A particle in a convex hexagon

The vertices are A(0, 0), B(7, 0), C(10, 1), D(10, 3), E(1, 3) and F(0, 2). Bound the lowest eigenvalue λ of the continuum −∇² with hard walls.

Bounds are rounded outwards (lower ones down, upper ones up), and mean energies are rounded up. Gaps and errors come from the printed bounds.

Each side has a linear function d that vanishes on it, and a point's distance from it is d/|∇d|.

side | function | length | value at (4, 3/2) | length/distance
AB | d₁ = y | 7 | 3/2 | 14/3
BC | d₂ = 3y + 7 − x | √10 | 15/2 | 4/3
CD | d₃ = 10 − x | 2 | 6 | 1/3
DE | d₄ = 3 − y | 9 | 3/2 | 6
EF | d₅ = x + 2 − y | √2 | 9/2 | 4/9
FA | d₆ = x | 2 | 4 | 1/2

The area is S = 28, the perimeter P = 24.576, and the last column adds up to Q = 13.278. As d₁ + d₄ = 3, the inradius is R ≤ 3/(1 + 1) ≤ 1.500. With j = 2.4048255… the first zero of J₀, the classical inequalities for convex regions give:

name | inequality | bound
Hersch | λ ≥ (π/2R)² | 1.096
Makai | λ ≥ (πP/4S)² | 0.4752
Faber–Krahn | λ ≥ πj²/S | 0.6488
Pólya–Szegő | λ ≤ j²Q/2S | 1.372
Pólya | λ ≤ (πP/2S)² | 1.901

Next, |∇ψ|² = (∂yψ)² + (∂xψ)². The longest chords in these directions are 3×(0, 1) (between E and (1, 0)) and 10×(1, 0) (between F and (10, 2)). On a chord t×v, the squared derivative along v costs at least π²/t², so λ ≥ π²(1/9 + 1/100) ≥ 1.195.

Barta's bound is the infimum of −∇²φ/φ for a positive φ. With φ = d₁ d₃ d₄ d₆ that ratio is

2/(d₁d₄) + 2/(d₃d₆).

Exact Bernstein coefficients on 7 triangles show it to be at least 0.966. At (5, 1.5), where d = (1.5, 6.5, 5, 1.5, 5.5, 5), it is 0.9689. This bound is below Hersch's.

Crouzeix–Raviart elements prove λ₂ ≥ 1.57, so Temple's bound is mean − variance/(1.57 − mean). The trial states are d₁d₂d₃d₄d₅d₆ times a polynomial. The mean energy and variance below belong to the polynomial that is best for Temple, and Rayleigh's upper bound has its own.

degree | terms | mean | variance | Temple | Rayleigh | gap/Rayleigh | time
0 | 1 | 1.380 | 0.923 | no bound | 1.380 | – | 5 ms
1 | 3 | 1.2708 | 0.3039 | 0.255 | 1.260 | 80% | 6 ms
2 | 6 | 1.2786 | 0.2726 | 0.343 | 1.246 | 72% | 8 ms
4 | 15 | 1.2861 | 0.1475 | 0.766 | 1.231 | 38% | 10 ms
6 | 28 | 1.294 | 0.102 | 0.924 | 1.228 | 25% | 30 ms
8 | 45 | 1.293 | 0.0828 | 0.994 | 1.2259 | 19% | 60 ms

Lehmann–Goerisch with 656 quintic finite-element functions gives 1.224771 ≤ λ ≤ 1.224774. Measured from the latter, Temple's error at degree 8 is about 200 times Rayleigh's. At B, with 161.6°, ψ grows as r^1.11, but these polynomials as r².